Sturmian bounds for He₂H₆⁹⁺ as a piece of the face-centred cubic lattice

Nuclei 1–8, of charges 1, 1, 2, 1, 1, 2, 1, 1, are fixed at (0,0,1), (0,1,0), (1,0,0), (1,2,0), (2,0,1), (2,2,1), (3,1,1) and (3,2,0), in units of 1.2/√2. An electron in ℝ³, at distances r₁, …, r₈ from them, has H = −½Δ − 1/r₁ − 1/r₂ − 2/r₃ − 1/r₄ − 1/r₅ − 2/r₆ − 1/r₇ − 1/r₈ in atomic units. We enclose its ground energy E.

Bounds are rounded outwards (lower ones down, upper ones up), and the ratios Mv/v up for E's lower bound and down for its upper one. Gaps and percentages of −E come from the printed bounds.

The point group Ci makes the sites within {1,8}, {2,7}, {3,6} and {4,5} equivalent. The table gives the distances Rᵢⱼ, the potential of the other charges Zⱼ, and ⟨H⟩ (rounded up) in each nucleus's own 1s orbital. Distances, overlaps and matrices are shown rounded, but used unrounded.
site | to 1 | to 2 | to 3 | to 4 | to 5 | to 6 | to 7 | to 8 | Σ Zⱼ/Rᵢⱼ | 1s energy
1 | 0 | 1.2 | 1.2 | 2.08 | 1.70 | 2.4 | 2.68 | 3.17 | 5.09 | −4.98
2 | 1.2 | 0 | 1.2 | 1.2 | 2.08 | 2.08 | 2.68 | 2.68 | 5.52 | −5.27
3 | 1.2 | 1.2 | 0 | 1.70 | 1.2 | 2.08 | 2.08 | 2.4 | 4.95 | −6.87
4 | 2.08 | 1.2 | 1.70 | 0 | 2.08 | 1.2 | 2.08 | 1.70 | 5.71 | −5.48
Site 3 gives E ≤ −6.87, and merging all 10 units of charge gives E ≥ −50.

In the inner product of −½Δ + k²/2, k/rᵢ = Σₙ Pᵢₙ/n, where Pᵢₙ projects on the n² Sturmians of shell n about site i (hydrogen orbitals, all with exponent k). So H ≥ −k²/2 exactly when K = Σ ZᵢPᵢₙ/n is at most k (Birman–Schwinger). Past shell N, replacing 1/n by 1/(N+1) raises K and gives a lower bound on E, while replacing it by 0 gives an upper bound. As Σₙ Pᵢₙ = 1, either leaves a finite matrix.

For N = 1, K ≤ 5 + ½Σ ZᵢPᵢ₁, and that sum's nonzero eigenvalues are those of Mᵢⱼ = S(Rᵢⱼ)Zⱼ, with the overlap S(R) = (1+kR)e^(−kR). For a positive v, the top one lies between the least and greatest (Mv)ᵢ/vᵢ (Collatz–Wielandt). At k = 6.1, S(1.2) = 0.0055 and the rest are under 0.0005. With v = 1 the greatest ratio is 2.018. So K ≤ 5 + 2.018/2 ≤ 6.1, and E ≥ −18.605.
For the upper bound, K ≥ Σ ZᵢPᵢ₁. At k = 2.4, S(1.2) = 0.218, S(1.70) = 0.086, S(2.08) = 0.041, S(2.4) = 0.021, S(2.68) = 0.012 and S(3.17) = 0.0042. Here are M, with its columns summed over equivalent sites, and a v:
M | 1,8 | 2,7 | 3,6 | 4,5 | v | Mv/v
1 | 1.004 | 0.230 | 0.478 | 0.127 | 1 | 3.630
2 | 0.230 | 1.012 | 0.517 | 0.259 | 2 | 2.419
3 | 0.239 | 0.259 | 2.082 | 0.304 | 4 | 2.422
4 | 0.127 | 0.259 | 0.608 | 1.041 | 2 | 2.579
So K reaches 2.419 ≥ 2.4, and E ≤ −2.88.

More shells, with k tuned, give these bounds in interval arithmetic. Only functions invariant under Ci are needed, as the ground state is positive.
N | functions | tail 10/(N+1) | lower | upper | gap/(−E) | time
1 | 4 | 5 | −18.1 | −3.0 | 204% | 40 ms
2 | 20 | 10/3 | −11.0 | −4.4 | 89% | 40 ms
3 | 56 | 5/2 | −8.52 | −5.81 | 37% | 40 ms
4 | 120 | 2 | −7.77 | −6.72 | 14% | 60 ms
6 | 364 | 10/7 | −7.49 | −7.27 | 3.0% | 0.2 s
8 | 816 | 10/9 | −7.441 | −7.362 | 1.1% | 0.9 s
10 | 1540 | 10/11 | −7.427 | −7.385 | 0.57% | 3.8 s
From N = 6 to 10 the gap falls like N^−3.2. The upper bound passes site 3's −6.87 by N = 6. An uncertified Ritz calculation in 398 Gaussians gives −7.410.

A cut only misprices the weight beyond it. Here, uncertified, are the N = 10 trial state's weights ⟨Pᵢₙ⟩ in percent, the Gaussians' ⟨1/rᵢ⟩ = −∂E/∂Zᵢ, and the same derivative of the N = 2 lower bound.
site | n=1 | 2 | 3 | 4 | 5 | 6 | n>6 | ⟨1/rᵢ⟩ | at N=2
1 | 2.2 | 10.4 | 24.0 | 25.3 | 15.4 | 11.1 | 11.6 | 0.654 | 1.54
2 | 4.0 | 14.8 | 27.3 | 24.8 | 14.6 | 8.1 | 6.4 | 0.736 | 1.54
3 | 24.7 | 21.0 | 17.3 | 15.1 | 12.0 | 5.3 | 4.6 | 1.15 | 3.04
4 | 6.1 | 19.6 | 32.2 | 25.7 | 10.3 | 2.6 | 3.5 | 0.834 | 1.54
So ⟨−½Δ⟩ ≈ −7.410 + 2×0.654 + 2×0.736 + 4×1.15 + 2×0.834 ≈ 1.6. Cutting only some sites from 8 shells to 2 drops the lower bound from −7.441 to −8.043 for {3,6} (8.2% of −E), −7.922 for {1,8} (6.5%), −7.846 for {2,7} (5.5%) and −7.750 for {4,5} (4.2%).

Changing the charge of {4,5}, at N = 8:
charge | E
0.25 | [−6.241, −6.159]
0.5 | [−6.632, −6.550]
0.75 | [−7.031, −6.951]
1 | [−7.441, −7.362]
1.25 | [−7.864, −7.786]
1.5 | [−8.304, −8.225]
E is concave in it, with slope −2⟨1/r₄⟩. So the chords from 1 to 0.25 and 1.5 prove 0.74 ≤ ⟨1/r₄⟩ ≤ 0.942.